A donor in a square quantum well in a strong magnetic field

A unit charge sits at the origin, and the electron is kept to −2 < z < 2 by hard walls, with no image forces. In effective atomic units the nonrelativistic electron has H = ½(p + A)² − 500 − 1/r, with A = 500(−y, x, 0), so B = 1000, and the lowest Landau level is at 0. In the 3D continuum, enclose E, the second level with L_z = −2.

Bounds, including those on constants and percentages, are rounded outwards (lower ones down, upper ones up), as are the least and greatest depths. Gaps and percentages come from the printed numbers.

Binding is measured from the empty well's second level, (1/8)π² ≈ 1.233701.

The Landau level n costs 1000n. Let Vₙ(z) be the attraction's element between levels 0 and n. A unit charge at the origin has V₀ = √500·[(3 − 4ζ² + 4ζ⁴)g + 6ζ − 4ζ³]/8, with ζ = √500·|z| and g = √π exp(ζ²) erfc ζ. That peaks at (3/8)√(500π) ≤ 14.87, where (Vₙ/V₀)² = 1/12, 3/128 and 5/512 for n = 1, 2, 3, and falls as 1/|z| − 0.003/|z|³. On n ≥ 1, a computed matrix norm gives 1/r ≤ 0.53n√B, so the attraction and E use at most 0.53/√1000 + 1.2338/1000 ≤ 0.018 of those levels' cost. Completing the square on them puts E between the second levels of the 1D wells V₀ and
  W = V₀ + Y/0.982,  Y = Σ Vₙχₙ over all n ≥ 1.
Freezing z gives χₙ = Vₙ/(1000n), and Schur's test allows the smoothed χₙ = (1000n + ½p_z²)⁻¹Vₙ, taken on the whole line. The table's Y is summed from unrounded Vₙ.
z | axial attraction | V₀ | V₁ | V₂ | frozen Y | smoothed Y
0 | ∞ | 14.9 | 4.29 | 2.3 | 0.022 | 0.018
0.02 | 50.0 | 14.0 | 3.63 | 1.7 | 0.015 | 0.013
0.04 | 25.0 | 12.4 | 2.55 | 1.0 | 0.0071 | 0.0072
0.08 | 12.5 | 9.22 | 1.14 | 0.29 | 0.0013 | 0.0016
0.16 | 6.25 | 5.65 | 0.288 | 0.033 | 8.4e-5 | 9.8e-5
0.4 | 2.50 | 2.45 | 0.0252 | 6.2e-4 | 6.3e-7 | 6.6e-7
1.6 | 0.625 | 0.624 | 4.21e-4 | 6.9e-7 | 1.8e-10 | 1.8e-10

The nodes of u″ = −q²u, q² = 2(depth + ε), count the levels below ε. Take ε = −0.33 with the frozen W's greatest depth in each step, and ε = 0.09 with V₀'s least. Start from u(0) = 0, by symmetry, and carry q and u′/u unrounded.
z | greatest | q | final u′/u | least | q | final u′/u
0 to 0.14 | 14.9 | 5.40 | 5.73 | 6.28 | 3.57 | 6.54
0.14 to 0.22 | 6.3 | 3.46 | 3.23 | 4.29 | 2.96 | 3.80
0.22 to 0.31 | 4.31 | 2.82 | 1.93 | 3.12 | 2.53 | 2.38
0.31 to 0.39 | 3.14 | 2.37 | 1.27 | 2.51 | 2.28 | 1.64
0.39 to 0.49 | 2.52 | 2.09 | 0.733 | 2.01 | 2.05 | 1.04
0.49 to 0.6 | 2.02 | 1.84 | 0.329 | 1.65 | 1.87 | 0.588
0.6 to 0.73 | 1.66 | 1.63 | −0.0212 | 1.35 | 1.70 | 0.192
0.73 to 0.9 | 1.37 | 1.44 | −0.384 | 1.1 | 1.54 | −0.215
0.9 to 1 | 1.11 | 1.25 | −0.562 | 0.994 | 1.47 | −0.443
1 to 1.3 | 0.998 | 1.16 | −1.19 | 0.766 | 1.31 | −1.14
1.3 to 2 | 0.77 | 0.938 | −81.3 | 0.499 | 1.09 | 1000 (after a node)
With 0 and 1 nodes in z > 0, −0.33 ≤ E ≤ 0.09.

With fine steps, and χ₁ to χ_N smoothed and used in the trial f(z)(|0⟩ + Σχₙ|n⟩):
N | lower | upper | gap/binding | seconds
0 | −0.08399 | −0.08386 | 0.0099% | 0.3
1 | −0.08400 | −0.08387 | 0.0099% | 0.3
3 | −0.08400 | −0.08387 | 0.0099% | 0.2
Relative gaps use the electron's binding energy at the best upper bound, 1.317571. The adiabatic approximation, which keeps V₀ alone, has its level between −0.08399 and −0.08386. So the fine steps account for a gap of at most 0.0099%, and that approximation misses at most 0.0099% of the binding.

The adiabatic state has ⟨V₀⟩ ≈ 1.46 and √⟨z²⟩ ≈ 0.946 (uncertified), and rms distance from the axis √(6/1000) ≈ 0.0775.

Varying L_z:
L_z | lower | upper
0 | −0.10771 | −0.10756
−1 | −0.09483 | −0.09470
−2 | −0.08400 | −0.08387
−3 | −0.07443 | −0.07431
−4 | −0.06577 | −0.06565
−5 | −0.05780 | −0.05768